Which solvable potential comes closest to a cored Dehnen halo?

In the continuum in three dimensions, H = −½∇² + V(r) (ħ = 1, unit mass), with V(r) = −3(1 + 2r)/(1 + r)². With n radial nodes, bound the levels (n = 1, ℓ = 2), (n = 2, ℓ = 1), (n = 3, ℓ = 0) and (n = 0, ℓ = 6) by pointwise comparison with solvable potentials. Errors, in brackets, are relative to the binding energy.

Bounds are rounded outwards (lower ones down, upper ones up). Errors and the gap come from the printed numbers.

Let U be V plus the centrifugal term. If U − W ≥ c everywhere, min–max puts each level above c plus W's level, and U − W ≤ c puts it below. Each c is proved in interval arithmetic, for rounded parameters. Only some of the forms tried are listed. On each side the last is the best, leaving aside any that barely improves on a simpler one. Errors are measured from the middle of the node count's interval.

For n = 1, ℓ = 2, U = −3(1 + 2r)/(1 + r)² + 3/r², and a validated node count gives −0.53104 < E < −0.53103.
- The Coulomb form, W = ½[s(s − 1)/r² − b/r], has the level ½[−b²/(2n + 2s)²]. With s = 3 and b = 6.76: W = 3/r² − 3.38/r and U − W ≥ −0.2412, tightest at r ≈ 4.7. Adding ½[−(6.76/8)²] ≈ −0.3570 gives E ≥ −0.599 (13%).
- The Pöschl–Teller form, W = ½[α²s(s − 1)/sinh²(αr) − α²b(b + 1) sech²(αr)], has the level ½[−α²(b − s − 2n)²] if b > s + 2n. With α = 0.2, s = 2.36 and b = 6.59: W = 0.064192/sinh²(0.2r) − 1.000362 sech²(0.2r) and U − W ≥ −0.4445, tightest at r ≈ 2.2 and 7.5. Adding ½[−(0.2·2.23)²] ≈ −0.0995 gives E ≥ −0.544 (2.4%).
- From below, the search found no gain from moving s away from 3 in the Coulomb form.
- Pöschl–Teller, with α = 0.11, s = 3 and b = 13.5: W = 0.0363/sinh²(0.11r) − 1.1842875 sech²(0.11r) and U − W ≤ 0.0037, tightest at r ≈ 6.2 and ∞. Adding ½[−(0.11·8.5)²] ≈ −0.4371 gives E ≤ −0.433 (18%).
- Kratzer, with s = 4.54 and b = 11.2: W = 8.0358/r² − 5.6/r and U − W ≤ 0.0053, tightest at r ≈ 4.0. Adding ½[−(11.2/11.08)²] ≈ −0.5109 gives E ≤ −0.505 (4.9%).
- The trigonometric Rosen–Morse form, W = ½[s(s − 1)α²/sin²(αr) − bα cot(αr)], has the level ½[−b²/(2n + 2s)² + α²(n + s)²] inside a wall at π/α. With α = 0.085, s = 3.84 and b = 8.25: W = 0.03939648/sin²(0.085r) − 0.350625 cot(0.085r) and U − W ≤ −0.24877, tightest at r ≈ 2.2 and 7.8. Adding ½[0.4114² − (8.25/9.68)²] ≈ −0.27856 gives E ≤ −0.5273 (0.70%).
The gap is 3.1%. This is how far the two best curves lie from U:
r | 1.7 | 3 | 6.9 | 8.8 | 11
probability inside r | 2% | 15% | 50% | 84% | 98%
Pöschl–Teller, below | 0.0306 | 0.0188 | 0.0016 | 0.0059 | 0.0348
trigonometric Rosen–Morse, above | 0.0143 | 0.0045 | 0.0006 | 0.0008 | 0.0077

For n = 2, ℓ = 1, U = −3(1 + 2r)/(1 + r)² + 1/r², and a validated node count gives −0.4805 < E < −0.4804.
- Coulomb, with s = 2 and b = 6.73: W = 1/r² − 3.365/r and U − W ≥ −0.2444, tightest at r ≈ 4.7. Adding ½[−(6.73/8)²] ≈ −0.3539 gives E ≥ −0.599 (25%).
- Pöschl–Teller, with α = 0.21, s = 1.51 and b = 7.26: W = 0.016980705/sinh²(0.21r) − 1.32228558 sech²(0.21r) and U − W ≥ −0.4458, tightest at r ≈ 1.4 and 8.4. Adding ½[−(0.21·1.75)²] ≈ −0.0675 gives E ≥ −0.514 (7.0%).
- Pöschl–Teller, with α = 0.091, s = 2 and b = 15.3: W = 0.008281/sinh²(0.091r) − 1.032599295 sech²(0.091r) and U − W ≤ 0.0076, tightest at r ≈ 7.6 and ∞. Adding ½[−(0.091·9.3)²] ≈ −0.3581 gives E ≤ −0.350 (27%).
- Kratzer, with s = 3.94 and b = 11: W = 5.7918/r² − 5.5/r and U − W ≤ 0, tightest at r ≈ 3.8 and ∞. Adding ½[−(11/11.88)²] ≈ −0.4287 gives E ≤ −0.428 (11%).
- Trigonometric Rosen–Morse, with α = 0.094, s = 2.96 and b = 7.49: W = 0.0256314688/sin²(0.094r) − 0.35203 cot(0.094r) and U − W ≤ −0.2916, tightest at r ≈ 1.6 and 8.9. Adding ½[0.46624² − (7.49/9.92)²] ≈ −0.17635 gives E ≤ −0.467 (2.8%).

For n = 3, ℓ = 0, U = −3(1 + 2r)/(1 + r)², and a validated node count gives −0.4257 < E < −0.4256.
- Coulomb, with s = 1 and b = 6.77: W = −3.385/r and U − W ≥ −0.2402, tightest at r ≈ 4.8. Adding ½[−(6.77/8)²] ≈ −0.3581 gives E ≥ −0.599 (41%).
- Pöschl–Teller, with α = 0.23, s = 0.78 and b = 8.05: W = −0.00453882/sinh²(0.23r) − 1.926948625 sech²(0.23r) and U − W ≥ −0.4509, tightest at r ≈ 0.61 and 8.9. Adding ½[−(0.23·1.27)²] ≈ −0.0427 gives E ≥ −0.494 (16%).
- Pöschl–Teller, with α = 0.075, s = 1 and b = 17.1: W = −0.870496875 sech²(0.075r) and U − W ≤ 0.0001, tightest at r ≈ 9.4 and ∞. Adding ½[−(0.075·10.1)²] ≈ −0.2869 gives E ≤ −0.286 (33%).
- Kratzer, with s = 3.66 and b = 11.1: W = 4.8678/r² − 5.55/r and U − W ≤ 0.0037, tightest at r ≈ 3.7 and ∞. Adding ½[−(11.1/13.32)²] ≈ −0.3472 gives E ≤ −0.343 (19%).
- Trigonometric Rosen–Morse, with α = 0.095, s = 2.25 and b = 6.69: W = 0.01269140625/sin²(0.095r) − 0.317775 cot(0.095r) and U − W ≤ −0.3117, tightest at r ≈ 1.2 and 11. Adding ½[0.49875² − (6.69/10.5)²] ≈ −0.0786 gives E ≤ −0.390 (8.4%).

For n = 0, ℓ = 6, U = −3(1 + 2r)/(1 + r)² + 21/r², and a validated node count gives −0.2730942 < E < −0.2730941.
- Coulomb, with s = 7 and b = 9.16: W = 21/r² − 4.58/r and U − W ≥ −0.06288, tightest at r ≈ 11. Adding ½[−(9.16/14)²] ≈ −0.21404 gives E ≥ −0.2770 (1.4%).
- Pöschl–Teller, with α = 0.089, s = 5.26 and b = 9.49: W = 0.0887452998/sinh²(0.089r) − 0.39426817105 sech²(0.089r) and U − W ≥ −0.20315, tightest at r ≈ 8.0 and 14. Adding ½[−(0.089·4.23)²] ≈ −0.070865 gives E ≥ −0.27402 (0.34%).
- Pöschl–Teller, with α = 0.066, s = 7 and b = 17.9: W = 0.091476/sinh²(0.066r) − 0.73683918 sech²(0.066r) and U − W ≤ 0.0015, tightest at r ≈ 11 and ∞. Adding ½[−(0.066·10.9)²] ≈ −0.2588 gives E ≤ −0.257 (5.9%).
- Kratzer, with s = 8.01 and b = 11.9: W = 28.07505/r² − 5.95/r and U − W ≤ 0.003768, tightest at r ≈ 8.9. Adding ½[−(11.9/16.02)²] ≈ −0.275892 gives E ≤ −0.27212 (0.36%).
- Trigonometric Rosen–Morse, with α = 0.018, s = 7.8 and b = 11.1: W = 0.00859248/sin²(0.018r) − 0.0999 cot(0.018r) and U − W ≤ −0.0297215, tightest at r ≈ 13. Adding ½[0.1404² − (11.1/15.6)²] ≈ −0.2432874 gives E ≤ −0.273008 (0.032%).

By these comparisons, the step from (n = 1, ℓ = 2) up to (n = 2, ℓ = 1) is between 0.013 and 0.077, which proves their order.